Be³⁺ in a spherical cavity with a screening cloud and a Neumann wall: local-energy bounds

In atomic units, H = −½∇² − 4/r + 1.125 − (3/128)r² acts in the 3D continuum region r < 4, with ∂ψ/∂r = 0 at r = 4. The terms after the first two are the potential of a uniform cloud of charge −3 that fills the ball. Bound E, the second level with ℓ = 3, from both sides. Levels are counted within that sector.

Bounds are rounded outwards (lower ones down, upper ones up). Gaps come from the printed numbers.

Put r = 4x and write the radial function as r³ f(x). On 0 < x < 1,
  Hf = [−x f″ − 8f′ − (32 − 36x + 12x³)f]/(32x).
The boundary condition is f′(1) = −3f(1). Any such f with one simple node and a bounded local energy e = Hf/f is the second eigenfunction of H − e, with eigenvalue 0, so E lies between the extremes of e. The node is put at x = 18/23. For e to stay finite, f needs f′(0) = −4f(0) (the cusp) and f″(18/23) = −(92/9)f′(18/23).

The simplest choice is f = 820368 − 3281472x + 4978158x² − 3415247x³ + 895068x⁴ = (18 − 23x)(45576 − 124068x + 118033x² − 38916x³). Then e = (1248153 − 3265600x + 2473794x² + 43920x³ − 708198x⁴ + 233496x⁵)/(729216 − 1985088x + 1888528x² − 622656x³), which is least near x = 0.84 and greatest at x = 1, so 0.85 ≤ E ≤ 2.56.

Degree 6 allows:
  f = (18 − 23x)(4752 − 12936x + 14380x² − 8550x³ + 2889x⁴ − 460x⁵) = 85536 − 342144x + 556368x² − 484640x³ + 248652x⁴ − 74727x⁵ + 10580x⁶,
  f′ = −342144 + 1112736x − 1453920x² + 994608x³ − 373635x⁴ + 63480x⁵,
  f″ = 1112736 − 2907840x + 2983824x² − 1494540x³ + 317400x⁴,
  32x·Hf = 4013280x − 15581760x² + 23570608x³ − 16814556x⁴ + 3841080x⁵ + 2786948x⁶ − 2602944x⁷ + 896724x⁸ − 126960x⁹,
  e = (55740 − 145190x + 141849x² − 52284x³ − 13459x⁴ + 21510x⁵ − 8667x⁶ + 1380x⁷)/(38016 − 103488x + 115040x² − 68400x³ + 23112x⁴ − 3680x⁵).
Expand both polynomials in x^j(1 − x)^(7 − j):
j | numerator | denominator | ratio
0 | 55740 | 38016 | 1.4662
1 | 244990 | 162624 | 1.5065
2 | 441249 | 292448 | 1.5088
3 | 430011 | 285040 | 1.5086
4 | 242995 | 160712 | 1.5120
5 | 78609 | 51672 | 1.5213
6 | 13125 | 8760 | 1.4983
7 | 879 | 600 | 1.4650
The denominators are positive, so f has no other zero and e is a weighted mean of the ratios. Rows 7 and 5, rounded outwards, prove 1.4650 ≤ E ≤ 1.5214.

The next level in the sector is Δ ≈ 1.91 higher. Polynomials that share a numerical solution's node, near x = 0.7838, are fitted to flatten e about its energy. Checked exactly, they give:
degree | lower | upper | gap/Δ | seconds
6 | 1.491 | 1.511 | 0.010 | 0.01
8 | 1.50190 | 1.50282 | 4.8e-4 | 0.02
10 | 1.5023555 | 1.5023580 | 1.3e-6 | 0.03
12 | 1.50235660 | 1.50235690 | 1.6e-7 | 0.04

At E ≈ 1.5024 the eigenfunction's series begins 1 − 4x + 6.44x² − 5.26x³ + 1.78x⁴ + 0.907x⁵, and f/85536 begins 1 − 4x + 6.50x² − 5.67x³ + 2.91x⁴ − 0.874x⁵. The printed f of degree 6 has ⟨r⟩ ≈ 2.430, against 2.426 for the eigenfunction (both uncertified). Its bounds are 0.030 Δ apart, while its mean energy is only 1.7e-5 Δ below E (from unrounded values). With the node held at 18/23, the fit of degree 12 gives only 1.480 ≤ E ≤ 1.509, a gap of 0.015 Δ.

Local-energy bounds on the same level with ∂ψ/∂r = −σψ at r = 4:
σ | lower | upper
0 | 1.5023 | 1.5024
0.2 | 1.5609 | 1.5610
2 | 1.9636 | 1.9637
∞ (ψ = 0) | 2.4447 | 2.4448